SU(2) electrons at fillings 1/3, 4/5 and 5/3 of the n = 1 Landau level, with Yukawa repulsion

Electrons with two degenerate flavours on the infinite plane are confined to the n = 1 Landau level, with ν particles per flux quantum. Lengths are in magnetic lengths ℓ, and energies in e²/ℓ. The pair potential is v(r) = exp(−0.2r)/r, with transform v̂(k) = 2π/√(k² + 0.04). The level's form factor is F = 1 − (1/2)x, with x = k². We bound ε, the least interaction energy per particle less the uniform mean field, over all flavour states, in this projected model.

Bounds are rounded outwards: lower ones and their terms down, and upper ones (the trial states' energies) up. Gaps and percentages come from the printed numbers.

The guiding centres Rⱼ have a structure factor s = ⟨|Σⱼ exp(ik·Rⱼ)|²⟩/N ≥ 0, averaged over angles and without the mean density's peak. Write x = k² and [f] = ∫s f exp(−x/2) dx. A particle has on average aₘ = 2ν − 2(−1)ᵐ + [Lₘ] ≥ 0 partners of relative angular momentum m, with Laguerre's Lₘ(x). Swapping a pair's flavours gives −(−1)ᵐ, so the SU(2) generators' structure factor, also nonnegative, has moments [Lₘ]′ = 3 − (3/2)aₘ for even m and −3 + (1/2)aₘ for odd m. Pairs of holes can't be negative in number either, so aₘ ≥ 12 − 12/ν for odd m and 4 − 4/ν for even m. With U = (1 − (1/2)x)² v̂/(4π), ε = ε₀ + [U]/2, where ε₀ = −½∫U exp(−x/2) dx = −0.38846, rounded down. Since s ≥ 0, any W ≤ U has [W] ≤ [U], and any Y ≥ 0 has [Y] ≥ 0. A certificate is a W whose moment the constraints bound from below. Interval arithmetic proves each inequality for all x > 0.

ν = 1/3.
W = 0.0991L₀ − 0.00005L₁ + 0.09645L₂ + 0.01275L₃ = 0.20825 − 0.2311x + 0.1347x²/2 − 0.01275x³/6 ≤ U
Y = 0.0002L₀ − 0.0001L₁ + 0.0001L₂ − 0.0001L₃ = 0.0001 + 0.0002x − 0.0002x²/2 + 0.0001x³/6 ≥ 0

x | 0.5 | 1 | 2.2 | 4 | 8.8 | 15
U | 0.3827 | 0.1226 | 0.0033 | 0.2488 | 1.944 | 5.447
W | 0.1093 | 0.0424 | 0.0032 | 0.2255 | 1.942 | 4.724
Y | 0.0002 | 0.0002 | 0.0002 | 0.0004 | 0.0055 | 0.0369

So [W] − [Y]′ = 0.3642 − 0.4165ν + 0.0994a₀ + 0.0966a₂ + 0.0128a₃, and ε ≥ −0.38846 + 0.11268 = −0.27578.

ν = 4/5.
W = 0.07965L₀ + 0.0783L₂ + 0.0047L₃ = 0.16265 − 0.1707x + 0.0924x²/2 − 0.0047x³/6 ≤ U
Y = 0.0001L₀ ≥ 0

x | 0.5 | 1 | 2.1 | 4 | 7 | 10 | 18.4
U | 0.3827 | 0.1226 | 0.0009 | 0.2488 | 1.178 | 2.525 | 7.829
W | 0.0888 | 0.0374 | 0.0007 | 0.1689 | 0.9629 | 2.292 | 7.783
Y | 0.0001 | 0.0001 | 0.0001 | 0.0001 | 0.0001 | 0.0001 | 0.0001

So [W] − [Y]′ = 0.3062 − 0.3253ν + 0.0798a₀ + 0.0783a₂ + 0.0047a₃, and ε ≥ −0.38846 + 0.02298 = −0.36548.

ν = 5/3. Use the first certificate again.

So [W] − [Y]′ ≥ 0.04507 + 0.0994(a₀ − 8/5) + 0.0966(a₂ − 8/5) + 0.0128(a₃ − 24/5), and ε ≥ −0.38846 + 0.02253 = −0.36593.

Upper bounds come from Hartree–Fock states with full flavours and one partly filled. Uniform occupation f of a flavour gives its particles fε₀.

State | ν = 1/3 | ν = 4/5 | ν = 5/3
uniform occupation | −0.1294 | −0.3107 | −0.3366
stripes | −0.2277 (period 5) | −0.3365 (period 5.3) | −0.3563 (period 5)
triangular Wigner crystal | −0.2373 | −0.3438 (of holes) | −0.3582 (of holes)
triangular crystal of 2-particle bubbles | −0.2337 | −0.3314 (of holes) | −0.3575 (of holes)
triangular crystal of 3-particle bubbles | −0.2034 | – | −0.3514 (of holes)

Optimized lower bounds follow, first from the pair constraints up to a given m, and last with one group of them left out.

Constraints | ν = 1/3 | ν = 4/5 | ν = 5/3 | Time
s ≥ 0 alone | −0.3885 | −0.3885 | −0.3885 | –
m ≤ 1 | −0.3885 | −0.3885 | −0.3885 | 0.04 s
m ≤ 3 | −0.2749 | −0.3652 | −0.3658 | 0.1 s
m ≤ 5 | −0.2743 | −0.3629 | −0.3657 | 0.08 s
m ≤ 7 | −0.2740 | −0.3628 | −0.3656 | 0.1 s
m ≤ 11 | −0.2737 | −0.3626 | −0.3655 | 0.2 s
m ≤ 15 | −0.2736 | −0.3626 | −0.3655 | 0.3 s
m ≤ 19 | −0.2736 | −0.3623 | −0.3655 | 0.5 s
m ≤ 19 without aₘ ≥ 0 | −0.3885 | −0.3885 | −0.3655 | –
m ≤ 19 without the flavour channel | −0.2736 | −0.3627 | −0.3655 | –
m ≤ 19 without hole pairs | – | – | −0.3885 | –

With gaps relative to the best trial energy:
At ν = 1/3, −0.2736 ≤ ε ≤ −0.2373 (15%); at maximal polarization, the pair constraints of the one partly filled flavour give ε ≥ −0.2733.
At ν = 4/5, −0.3623 ≤ ε ≤ −0.3438 (5.4%); at maximal polarization, the pair constraints of the one partly filled flavour give ε ≥ −0.3482.
At ν = 5/3, −0.3655 ≤ ε ≤ −0.3582 (2.0%); at maximal polarization, the pair constraints of the one partly filled flavour give no better bound.

The first amplitudes at the relaxations' optima are uncertified, and 0 means under 0.0005.

m | 0 | 1 | 2 | 3 | 4 | 5 | 6 | 7
pseudopotential Vₘ | 0.451 | 0.265 | 0.306 | 0.177 | 0.131 | 0.104 | 0.0861 | 0.0730
ν = 1/3: aₘ with pair constraints | 0 | 0.08 | 0 | 0 | 0 | 5.23 | 0.86 | 0
in the best trial state | 0 | 0.28 | 0 | 1.40 | 0 | 2.08 | 0 | 1.52
ν = 4/5: aₘ with pair constraints | 0 | 3.07 | 0 | 1.03 | 3.93 | 0.40 | 0.08 | 4.77
in the best trial state | 0 | 3.00 | 0 | 3.04 | 0 | 3.18 | 0 | 3.35
ν = 5/3: aₘ with pair constraints | 1.60 | 4.82 | 1.60 | 4.80 | 1.60 | 5.85 | 1.77 | 4.80